The monomer–dimer gas on a three-dimensional net with coordination 4 and 10

The infinite net has sites A and B in each cell (r₁,r₂,r₃). The bonds are A–B, A–B(0,−1,0), A–B(0,0,−1), A–B(0,−1,−1), B–B(1,0,0), B–B(0,0,1), B–B(1,0,−1) and their translates, where a bare letter means cell 0. Dimers cover bonds, no two sharing a site, with activity z = 2. Bound the pressure p = lim (ln Z)/N per site.

Bounds are rounded outwards (lower ones down, upper ones up), and the gaps between them come from the printed numbers.

By Heilmann–Lieb the matching polynomial's roots are real, with squares x ≤ 4(10 − 1) = 36. So p is the mean of g(x) = ½ ln(1 + 2x), whose derivatives alternate in sign. By Godsil, ⟨xᵏ⟩ counts closed walks of length 2k on the tree of self-avoiding paths.

From A, the paths of 1, 2, … steps number 4, 36, 248, 1592, and the closed walks of 2, 4, … steps 4, 4² + 4×9 = 52, 4³ + 2×4×36 + 4×9² + 248 = 924, then 18812 and 412316.
From B, the paths of 1, 2, … steps number 10, 66, 430, 2782, and the closed walks of 2, 4, … steps 10, 10² + 4×3 + 6×9 = 166, 10³ + 2×10×66 + 4×3² + 6×9² + 430 = 3272, then 70278 and 1588988.
With four rings of 3 bonds per cell, the mean first departs from that on the tree of all non-reversing paths at k = 3: 2110 − 6×4/2 = 2098.

For k = 0, 1, …, the moments mₖ = ⟨xᵏ⟩ begin 1, 7, 109, 2098, 44545, 1000652, 23316466, 557447576. The means of (36 − x)xᵏ begin 29, 143, 1826, 30983, 602968, 12707006.

A Gauss, Radau or Lobatto rule replaces the spectrum by a few weighted nodes with the same moments up to order K, fixing none, one or both ends of x's range as nodes. The others are the roots of a polynomial that is orthogonal under the weight which vanishes at those ends. The rule integrates a Hermite interpolant of g, whose remainder has one sign, so rules with a node at 0 give lower bounds and the others upper bounds.
K = 1: Lobatto gives (29/36) g(0) + (7/36) g(36), so p ≥ 0.417.
   Gauss gives g(7), so p ≤ 1.355.
K = 2: Radau gives (60/109) g(0) + (49/109) g(109/7), so p ≥ 0.779.
   Radau gives (841/901) g(143/29) + (60/901) g(36) ≈ 1.1132 + 0.1429, so p ≤ 1.257.
K = 3: Lobatto gives (985/1992) g(0) + 0.4821 g(166/13) + (85/3624) g(36) ≈ 0 + 0.790 + 0.050, so p ≥ 0.840.
   Gauss, from the roots of 4x² − 89x + 187, gives 0.7350 g((89 − √4929)/8) + 0.2650 g((89 + √4929)/8) ≈ 0.640 + 0.491, so p ≤ 1.131.
K = 4: Radau, from the roots of 935x² − 27711x + 151267, gives 0.3914 g(0) + 0.4371 g(7.215) + 0.1715 g(22.42) ≈ 0 + 0.598 + 0.328, so p ≥ 0.926.
   Radau, from the roots of 10835x² − 212463x + 365431, gives 0.68766 g(1.905) + 0.30358 g(17.70) + 0.0087595 g(36) ≈ 0.540 + 0.546 + 0.019, so p ≤ 1.105.
K = 5: Lobatto, from the roots of x² − 27.045x + 128.68, gives 0.3649 g(0) + 0.4287 g(6.162) + 0.2033 g(20.88) + 0.003131 g(36) ≈ 0 + 0.5551 + 0.3818 + 0.0067, so p ≥ 0.943.
   Gauss, from the roots of 59205x³ − 2152145x² + 18421858x − 18581291, gives 0.57616 g(1.161) + 0.30178 g(11.33) + 0.12206 g(23.86) ≈ 0.3459 + 0.4774 + 0.2372, so p ≤ 1.061.

Gaps are relative to the last row's midpoint, p ≈ 1.01.
K | p ≥ | p ≤ | gap/p
6 | 0.972 | 1.051 | 7.8%
7 | 0.979 | 1.032 | 5.2%
8 | 0.991 | 1.028 | 3.7%
9 | 0.994 | 1.020 | 2.6%
These rules and 9 exact moments took 2 s. The Mayer series begins 7 − 109 + 8392/3 − 89090 ≈ −86395, with growing terms. Over a range of z, K = 8 gives:
z | p ≥ | p ≤
1/2 | 0.5640 | 0.5670
1 | 0.766 | 0.779
2 | 0.991 | 1.028
4 | 1.230 | 1.310
8 | 1.478 | 1.617
20 | 1.813 | 2.049

The covered share of the sites is ρ = ⟨zx/(1 + zx)⟩. Its derivatives in x alternate too, and the rules without the top node are Padé approximants. These are the first few.
ρ ≤ 7z/(1 + 7z) ≤ 0.9334
ρ ≥ 49z/(7 + 109z) ≥ 0.4355
ρ ≤ (28z + 187z²)/(4 + 89z + 187z²) ≤ 0.8646
ρ ≥ (6545z + 92062z²)/(935 + 27711z + 151267z²) ≥ 0.5765
ρ ≤ (414435z + 8611670z² + 18581291z³)/(59205 + 2152145z + 18421858z² + 18581291z³) ≤ 0.8114
K = 9 gives 0.679 ≤ ρ ≤ 0.752. The Bethe approximation, which ignores rings, gives p ≈ 1.0078, and that is not excluded by the bounds.